The Ising ferromagnet in a field on a three-dimensional net with coordination 4, 5 and 6, from its Lee–Yang zeros

The infinite net has sites A, B, C and D in each cell (r₁,r₂,r₃). The bonds are A–A(1,0,0), A–B, A–C, A–C(0,1,−1), A–D(0,0,−1), B–B(1,0,0), B–C(0,1,0), B–D, C–D, D–D(1,0,0) and their translates, where a bare letter means cell 0. Relative to all spins up, each bond of unlike spins has weight u = e^(−2βJ) = 3/5, and each down spin z = e^(−2βh) = 1/3. Bound p = lim (ln Z)/N per site.

Bounds are rounded outwards (lower ones down, upper ones up), and the table's gaps come from the printed numbers.

By Lee and Yang all zeros lie at z = e^(iθ), so p is the mean of g(x) = ½ ln(4/9 + (1/3)x) over x = 2 − 2cos θ in [0, 4], and g's derivatives alternate in sign. The cluster expansion p = Σ bₖzᵏ gives cₖ = ⟨cos kθ⟩ = −k bₖ, and then ⟨x⟩ = 2 − 2c₁, ⟨x²⟩ = 6 − 8c₁ + 2c₂, and so on.

A cell has one site of coordination 4, two sites of coordination 5 and one site of coordination 6, ten bonds, no triangles and five four-rings. Expanding the density of down spins on Weitz's tree of self-avoiding walks gives, per cell of four sites:
4b₁ = u⁴ + 2u⁵ + u⁶, so c₁ ≈ −0.08294
4b₂ = 2u⁷ + (9/2)u⁸ − 5u¹⁰ − 2u¹¹ − (3/2)u¹², so c₂ ≈ −0.04541
4b₃ = 8u¹⁰ + 14u¹¹ − (23/3)u¹² − 32u¹³ − 15u¹⁴ + (38/3)u¹⁵ + 12u¹⁶ + 6u¹⁷ + (10/3)u¹⁸, so c₃ ≈ −0.02972
4b₄ = 6u¹² + 34u¹³ + 44u¹⁴ − 72u¹⁵ − (771/4)u¹⁶ − 44u¹⁷ + 189u¹⁸ + 156u¹⁹ + (13/2)u²⁰ − 54u²¹ − 45u²² − 20u²³ − (35/4)u²⁴, so c₄ ≈ −0.02323
4b₅ = 8u¹⁴ + 42u¹⁵ + 154u¹⁶ + 114u¹⁷ − 579u¹⁸ − 1078u¹⁹ + (986/5)u²⁰ + 1858u²¹ + 1189u²² − 756u²³ − 1262u²⁴ − (2608/5)u²⁵ + 89u²⁶ + 272u²⁷ + 179u²⁸ + 70u²⁹ + (126/5)u³⁰, so c₅ ≈ −0.01878
4b₆ = 15u¹⁶ + 74u¹⁷ + 264u¹⁸ + 646u¹⁹ − 149u²⁰ − (11986/3)u²¹ − 5382u²² + 4692u²³ + (30909/2)u²⁴ + 5842u²⁵ − 13745u²⁶ − 15232u²⁷ − (1865/2)u²⁸ + 7926u²⁹ + (18826/3)u³⁰ + 1634u³¹ − 998u³² − (4004/3)u³³ − 726u³⁴ − 252u³⁵ − 77u³⁶, so c₆ ≈ −0.01596
The next cₖ are about −0.0139, −0.0123, −0.0111.

For k = 0, 1, …, the moments mₖ = ⟨xᵏ⟩ begin 1, 33842/15625, then about 6.57274, 22.0029, 77.1759, 278.186. The means of (4 − x)xᵏ begin 28658/15625, then about 2.09082, 4.28809, 10.8355, 30.5175. These means, and the rules and series below, use the unrounded cₖ.

A Gauss, Radau or Lobatto rule replaces the spectrum by a few weighted nodes with the same moments up to order K, fixing none, one or both ends of x's range as nodes. The others are the roots of a polynomial that is orthogonal under the weight which vanishes at those ends. The rule integrates a Hermite interpolant of g, whose remainder has one sign, so rules with a node at 0 give lower bounds and the others upper bounds.
K = 1: Lobatto gives 0.4585 g(0) + 0.5415 g(4) ≈ −0.1859 + 0.1558, so p ≥ −0.031.
   Gauss gives g(2.166), so p ≤ 0.077.
K = 2: Radau gives 0.2863 g(0) + 0.71372 g(3.0347) ≈ −0.11608 + 0.13407, so p ≥ 0.017.
   Radau gives 0.6413 g(1.140) + 0.3587 g(4) ≈ −0.0619 + 0.1032, so p ≤ 0.042.
K = 3: Lobatto gives 0.2037 g(0) + 0.5230 g(2.051) + 0.2733 g(4) ≈ −0.0826 + 0.0315 + 0.0786, so p ≥ 0.0275.
   Gauss, from the roots of x² − 4.12775x + 2.36751, gives 0.4629 g(0.6883) + 0.537081 g(3.43940) ≈ −0.09135 + 0.12469, so p ≤ 0.0334.
K = 4: Radau, from the roots of x² − 5.05859x + 5.19229, gives 0.15575 g(0) + 0.408223 g(1.43155) + 0.43603 g(3.6270) ≈ −0.06315 − 0.01666 + 0.10963, so p ≥ 0.0298.
   Radau, from the roots of x² − 3.123x + 1.222, gives 0.35789 g(0.4586) + 0.42415 g(2.664) + 0.21796 g(4) ≈ −0.0922 + 0.0609 + 0.0627, so p ≤ 0.0314.

Gaps are relative to the last row's midpoint, p ≈ 0.0306.
K | p ≥ | p ≤ | gap/p
5 | 0.03040 | 0.03084 | 1.4%
6 | 0.03056 | 0.03069 | 0.42%
7 | 0.030611 | 0.030647 | 0.12%
8 | 0.030624 | 0.030635 | 0.036%
9 | 0.0306279 | 0.0306311 | 0.010%
These rules and 9 exact moments took 6 s. Up to K = 1 the lower rules don't beat the trivial p ≥ 0. The cluster expansion begins with about 0.02765 + 0.002523 + 0.0003669 + 7.170×10⁻⁵ ≈ 0.03061. Over a range of z, until the bounds grow wide, K = 8 gives:
z | p ≥ | p ≤
1/10 | 0.008531 | 0.008532
1/4 | 0.022336 | 0.022338
1/3 | 0.030624 | 0.030635
1/2 | 0.04873 | 0.04912
3/4 | 0.075 | 0.089

The magnetization is M = ⟨(8/9)/(4/9 + (1/3)x)⟩. That function's derivatives have the opposite signs, so the K = 9 rules swap sides and give 0.931592 ≤ M ≤ 0.931655. Using only |cₖ| ≤ 1 beyond order 9 would leave a gap of 4.9×10⁻⁶ in p, 1.5 times the one in the row K = 9.